Combining N-representability conditions on a budget: 6 electrons in 6 orbitals of NiSi at 2.09 Å

NiSi, with its nuclei 2.09 Å apart along z. We keep 6 electrons in 6 localized ROHF/def2-SVP orbitals of the triplet, and freeze the other 36. Filled in the mean field: 1 = σ(Ni–Si), 2 = πx(Ni–Si). Half filled: 3 = σ′(Ni–Si), 4 = py(Si). Empty: 5 = πx*(Ni–Si), 6 = σ*(Ni–Si).

H = Σ h_pq E_pq + ½ Σ (pq|rs)(E_pq E_rs − δ_qr E_ps), where E_pq = a_p†a_q + b_p†b_q, and a and b annihilate up and down electrons. Our bounds are for this finite model, defined by these rounded integrals, with h_pq = h_qp, (pq|rs) = (qp|rs) = (rs|pq) and all others zero. All energies are in millihartree.
h11 = −2943, h22 = −2690, h33 = −1995, h44 = −1564, h55 = −1949, h66 = −1589, h13 = 454, h16 = −189, h25 = −670, h36 = 48
(11|11) = 723, (11|22) = 610, (11|33) = 410, (11|44) = 269, (11|55) = 404, (11|66) = 334, (22|22) = 587, (22|33) = 376, (22|44) = 266, (22|55) = 402, (22|66) = 312, (33|33) = 319, (33|44) = 268, (33|55) = 311, (33|66) = 269, (44|44) = 336, (44|55) = 296, (44|66) = 236, (55|55) = 368, (55|66) = 266, (66|66) = 267
(12|12) = 26, (13|13) = 93, (14|14) = 4, (15|15) = 10, (16|16) = 40, (23|23) = 14, (24|24) = 6, (25|25) = 160, (26|26) = 6, (34|34) = 15, (35|35) = 11, (36|36) = 39, (45|45) = 14, (46|46) = 9, (56|56) = 8
(11|13) = −170, (11|16) = 78, (11|25) = 219, (11|36) = −18, (22|13) = −128, (22|16) = 59, (22|25) = 196, (22|36) = −12, (33|13) = −48, (33|16) = 11, (33|25) = 67, (33|36) = −22, (44|13) = 20, (44|16) = −29, (44|25) = −26, (44|36) = −47, (55|13) = −39, (55|16) = 5, (55|25) = 50, (55|36) = −40, (66|13) = −26, (66|16) = 12, (66|25) = 45, (66|36) = −5
(12|15) = 10, (12|26) = 1, (12|35) = −9, (12|56) = 7, (13|16) = −51, (13|25) = −104, (13|36) = −18, (14|34) = 6, (14|46) = −4, (15|23) = −8, (15|26) = 5, (15|56) = −1, (16|25) = 62, (16|36) = 21, (23|26) = −3, (23|35) = −2, (23|56) = 3, (24|45) = −8, (25|36) = 23, (26|35) = 2, (26|56) = −2, (34|46) = −4, (35|56) = −4

What is the best lower bound on the energy E of the lowest triplet that we can find, if the conditions that we add to P, Q and G may cost 800 in all? The variational 2-RDM (two-electron reduced density matrix) lower bound, or bootstrap, is a semidefinite program. Its unknowns are the one- and two-body moments (expectation values), and it minimizes ⟨H⟩ under conditions that the true state meets. The moments that it finds, the minimizer, need not be those of any state. They can be taken real, and averaged over spin rotations and the changes of orbitals' signs that leave H unchanged. For an open shell, averaging over rotations makes the program smaller but the bound weaker. We start with the sum rules ⟨N⟩ = 6, ⟨E_pq N⟩ = 6⟨E_pq⟩ and ⟨S²⟩ = 2, and with ⟨O†O⟩ ≥ 0 for every O that removes two electrons (the P condition), adds two (Q) or moves one (G).

For orbital 1, say, α1 = a1†a1, β1 = b1†b1, α1′ = 1 − α1, n1 = E11, m1 = 2 − n1, q1 = n1 − 1, S1 is its spin, and z1, s1 and d1 project on zero, single and double occupation. A configuration lists the number of electrons in each orbital. The upper bound comes from a truncated configuration-interaction (CI) trial state, here CI in the configurations 221100, 201120, 211110, 112110, 102120, 220101, 111111, 122100, 022101, 101121, 121101 and 021102, at −8468.447. Its main configurations, with their weights rounded down, are 221100 72.7%, 201120 9.8%, 211110 7.2%, 112110 5.5%, 102120 1.7%, 111111 1.2%. We build several such states with the help of full CI, which is affordable here, and pick one with a small error. Full CI also guides the search, by showing how much is left to gain. Numbers are computed in floating point unless they are called proved. Proved bounds are rounded outwards. Unproved energies and gains can be off by 1 in their last digit, as we round them so that they add up. Working uses the printed numbers, an expectation value given without working uses the unrounded moments, and a 0 may be a small number rounded.

P, Q and G give −8488.862, which leaves a gap of 20.415. We show a few of the moments, rounded, in units of 10⁻³. We mostly pick ones that differ a lot from the trial state's, or that a test below depends on.
moment | meaning | trial state | minimizer
q3 | excess electrons in σ′(Ni–Si) | 69 | 280
s3 | σ′(Ni–Si) singly occupied | 918 | 643
s4 | py(Si) singly occupied | 1000 | 777
z2 | πx(Ni–Si) empty | 119 | 141
m1n6 | holes in σ(Ni–Si) times electrons in σ*(Ni–Si) | 26 | 115
S2·S3 | spin correlation of πx(Ni–Si) and σ′(Ni–Si) | −19 | 80
E52 | an electron from πx(Ni–Si) to πx*(Ni–Si) | −57 | −70
Against the trial state, the minimizer changes the terms of H that move no electrons by +27.09. Among the others, it saves most on moving an electron from πx(Ni–Si) to πx*(Ni–Si) (−20.11), then two electrons from σ(Ni–Si) and πx(Ni–Si) to πx*(Ni–Si) and σ*(Ni–Si) (−12.16), then a pair from πx(Ni–Si) to πx*(Ni–Si) (−8.48).

Erdahl's T1 condition is ⟨O†O + OO†⟩ ≥ 0 for any sum O of products of three annihilators. The three-body terms cancel. T2 is like T1, but for products of a creator followed by two annihilators. The negative eigenvalues of the whole T1 matrix, over spin orbitals, add up to −786 in those units, with most weight on products of the orbitals 245 (24%), 235 (17%), 136 (13%) and 236 (6%). Those of T2 add up to −2075, led by 2†24 (9%), 3†25 (8%), 4†25 (7%) and 2†23 (7%).

To find the numbered tests, we scan thousands of simple inequalities at the minimizer, and pick a few that it breaks, favouring short ones with a large estimated gain.

(1) The spin of σ′(Ni–Si) can couple to πx(Ni–Si) only while that holds one electron, and S2·S3 is −¾ in a singlet and ¼ in a triplet. So S2·S3 ≤ ¼ s2.
⟨¼ s2 − S2·S3⟩ = ¼(172) − 80 = −37, which is impossible. The trial state gives 54. Mixing in 37/91 ≈ 41% of the trial state would repair it, so alone it can close at most that much of the gap.

(2) X = q3 + n6 − m1, the electrons in σ(Ni–Si), σ′(Ni–Si) and σ*(Ni–Si) less 3, takes integer values, so X² ≥ X.
⟨X⟩ = ⟨q3 + n6 − m1⟩ = 280 + 104 − 121 = 263
⟨X²⟩ = ⟨1 + m1 + n6 + 2 z1 − s3 + 2 d6 − 2 m1q3 − 2 m1n6 + 2 q3n6⟩ = 1000 + 121 + 104 + 2(20) − 643 + 2(33) − 2(98) − 2(115) + 2(−50) = 162
⟨½X(X − 1)⟩ = ½(162) − ½(263) = −50.5, which is impossible. The trial state gives 0.

(3) While σ′(Ni–Si) holds one electron, the other orbitals have spin ½ or 3/2, to make 1 in all. Then S3·S = ½(S² + S3² − (S − S3)²) is 1 or −½. So S3·S ≤ s3.
⟨S3·S⟩ = ⟨¾ s3 + S1·S3 + S2·S3 + S3·S4 + S3·S5 + S3·S6⟩ = ¾(643) + (−6) + 80 + 169 + 31 + 1 ≈ 757
⟨s3 − S3·S⟩ = 643 − 757 = −114, which is impossible. The trial state gives 8.3.

(4) An odd number of electrons in σ(Ni–Si), σ′(Ni–Si) and σ*(Ni–Si) leaves a net spin. With Y = m1 − q3 − n6 and T = S1 + S3 + S6, Y + 2Tz is odd, so its square is at least 1, and averaging over rotations gives 3Y² + 4T² ≥ 3.
⟨Y²⟩ = ⟨1 + m1 + n6 + 2 z1 − s3 + 2 d6 − 2 m1q3 − 2 m1n6 + 2 q3n6⟩ = 1000 + 121 + 104 + 2(20) − 643 + 2(33) − 2(98) − 2(115) + 2(−50) = 162
⟨T²⟩ = ⟨¾ s1 + ¾ s3 + ¾ s6 + 2 S1·S3 + 2 S1·S6 + 2 S3·S6⟩ = ¾(81) + ¾(643) + ¾(38) + 2(−6) + 2(−13) + 2(1) = 535.5
⟨3Y² + 4T² − 3⟩ = 3(162) + 4(535.5) − 3000 = −372, which is impossible. The trial state gives 20.4.

T2′ extends T2 by letting each of its two squares add its own single annihilators, on any of the same orbitals, to O. Braces limit O to some orbitals. Three sets in braces give the orbitals for each of O's three factors. Doublet or quartet limits O to that spin. We can ask that a few orbitals have a positive reduced density matrix, with only the electron numbers and spins that the other orbitals can complete. Its higher moments are new unknowns, shared with any other condition on those orbitals.
A condition's cost is its number of Lagrange multipliers: one for an equation or inequality, and r(r + 1)/2 for each spin block with r rows, which makes 2034 for P, Q and G. Its least eigenvalue is that of its matrix at the current minimizer, in the moments' units, with a row for each distinct product of operators. Its gain is the rise in the bound when we add it and solve again. A density matrix has a row for each allowed state. Higher moments are chosen to make the least eigenvalue as large as possible, even where kept conditions share them.
These are the candidates, each tried on its own. Some come from the tests. The others are of types drawn at random, with any orbitals picked from many choices for a large estimated gain, at this minimizer or at the one with another candidate added.
condition | cost | least eigenvalue | gain
(a) (1) alone | 1 | – | 0.487
(b) (4) alone | 1 | – | 0.560
(c) T2 on {2,3} | 39 | −34 | 0.177
(d) T2′ on {3,6} | 81 | −4.6 | 0.058
(e) density matrix of {1,3,6} | 103 | −1.4 | 1.840
(f) doublet T1 on {4}{2,5}{1,2,3,5,6} | 136 | −96 | 2.499
(g) doublet T1 on {2,5}{3,4}{1,2,3,5} | 253 | −96 | 2.616
(h) quartet T2 on {1,2,4,5} | 300 | −12 | 0.134

Do the gains add? We try some pairs.
conditions | cost | sum of their gains | gain together
(a) and (h) | 301 | 0.621 | 0.517
(b) and (c) | 40 | 0.737 | 0.682
(b) and (e) | 104 | 2.400 | 1.840
(b) and (f) | 137 | 3.059 | 2.730
(c) and (d) | 120 | 0.235 | 0.208
(c) and (e) | 142 | 2.017 | 1.900
(c) and (f) | 175 | 2.676 | 2.499
(d) and (e) | 184 | 1.898 | 1.840
(e) and (h) | 403 | 1.974 | 1.974
(f) and (g) | 389 | 5.115 | 2.680
(f) and (h) | 436 | 2.633 | 2.499
(g) and (h) | 553 | 2.750 | 2.616
Of these pairs, (f) and (g) overlap most, by 2.435. No pair gains much more than its parts.

These are all the combinations that fit the budget and leave no room for another candidate.
conditions | cost | sum of their gains | gain together
(a), (b), (c), (d), (e), (f) and (g) | 614 | 8.237 | 4.508
(a), (b), (c), (d), (e), (f) and (h) | 661 | 5.755 | 4.019
(a), (b), (c), (d), (e), (g) and (h) | 778 | 5.872 | 4.304
(a), (b), (c), (f), (g) and (h) | 730 | 6.473 | 2.984
(a), (b), (d), (f), (g) and (h) | 772 | 6.354 | 3.034
(a), (b), (e), (f), (g) and (h) | 794 | 8.136 | 4.508
We keep (a), (b), (c), (d), (e), (f) and (g). Adding up the separate gains would have made the same choice.

The gap is now 15.907. What is still wrong with the minimizer?
moment | meaning | trial state | minimizer
s3 | σ′(Ni–Si) singly occupied | 918 | 745
s4 | py(Si) singly occupied | 1000 | 888
m2n5 | holes in πx(Ni–Si) times electrons in πx*(Ni–Si) | 615 | 636
q3q4 | excess electrons in σ′(Ni–Si) times excess electrons in py(Si) | 0 | −127
E31E52 | electrons from σ(Ni–Si) to σ′(Ni–Si) and from πx(Ni–Si) to πx*(Ni–Si) | 249 | 286
Against the trial state, the minimizer changes the terms of H that move no electrons by −4.64. Among the others, it saves most on moving two electrons from σ(Ni–Si) and πx(Ni–Si) to σ′(Ni–Si) and πx*(Ni–Si) (−7.75), then an electron from σ′(Ni–Si) to σ*(Ni–Si) (−7.53), then two electrons from σ(Ni–Si) and πx(Ni–Si) to πx*(Ni–Si) and σ*(Ni–Si) (−7.31).

The negative eigenvalues of T1 add up to −269, led by 344 (11%), 236 (10%), 225 (10%) and 136 (9%). Those of T2 add up to −733, led by 5†25 (6%), 4†45 (5%), 6†26 (4%) and 3†25 (4%).

(5) X = m2 − n5, or 2 less the electrons in πx(Ni–Si) and πx*(Ni–Si), takes integer values, so X² ≥ X.
⟨X⟩ = ⟨m2 − n5⟩ = 430 − 392 = 38
⟨X²⟩ = ⟨m2 + n5 + 2 z2 + 2 d5 − 2 m2n5⟩ = 430 + 392 + 2(114) + 2(120) − 2(636) = 18
⟨½X(X − 1)⟩ = ½(18) − ½(38) = −10, which is impossible. The trial state gives 0.

(6) This tests the amplitude for moving an electron from σ(Ni–Si) to σ′(Ni–Si) with the T1 operators u = a3a4b4, v = a1a4b4 and w = a1a3b3, writing (u,v) for ⟨u†v + vu†⟩.
(u,u) = ⟨α3α4β4 + α3′α4′β4′⟩ = ⟨½ − ½ s4 + ½ q3q4⟩ = 500 − ½(888) + ½(−127) = −7.5, which is already impossible
(v,v) = ⟨α1α4β4 + α1′α4′β4′⟩ = ⟨½ + ½ q4 − ½ s4 − ½ m1q4⟩ = 500 + ½(−103) − ½(888) − ½(−33) = 21
(w,w) = ⟨α1α3β3 + α1′α3′β3′⟩ = ⟨½ + ½ q3 − ½ s3 − ½ m1q3⟩ = 500 + ½(197) − ½(745) − ½(110) = 171
(u,v) = ⟨−a3†a1 + a3†a1α4 + a3†a1β4⟩ = ⟨½ E31q4⟩ = ½(37) = 18.5
(u,w) = ⟨−a4†b4†b3a1⟩ = ⟨−½ E41E43⟩ = −½(−31) = 15.5
(v,w) = ⟨a4†b4†b3a3⟩ = ⟨½ E43²⟩ = ½(−58) = −29
For O = 5u − 3v − w, (O,O) = 25(−7.5) + 9(21) + 171 − 30(18.5) − 10(15.5) + 6(−29) = −711.5, which is impossible. The trial state gives 37.

Leaving out each addition in turn would lose 0.000, 0.000, 0.000, 0.000, 1.474, 0.204 and 0.489. So T2′ on {3,6}, for one, could now be dropped. For comparison, P, Q and G would leave 15.067 with all of T1 at a cost of 2695, or 9.016 with all of T2′ at a cost of 30201.

For the member of the multiplet with Sz = S, which S₊ annihilates, instead of the average over rotations, P, Q and G alone would cost 5772 and leave an energy gap of 9.082.

For the conditions that we kept, the Lagrange multipliers write H as a constant plus terms with nonnegative expectation values (a sum-of-squares certificate, too long to print). Rounding them and the trial state, checking in exact arithmetic and rounding the result outwards proves −8484.354 ≤ E ≤ −8468.446.
Evaluating the certificate in the trial state shows where the remaining gap is, rounded so as to add up: 1.150 in P, 2.628 in Q, 9.161 in G, 0.010 in (4), 1.715 in the density matrix of {1,3,6}, 0.831 in doublet T1 on {4}{2,5}{1,2,3,5,6} and 0.412 in doublet T1 on {2,5}{3,4}{1,2,3,5}. The other conditions have under 0.001 each. Full CI gives −8471.830, so 3.383 of the gap is the trial state's own error.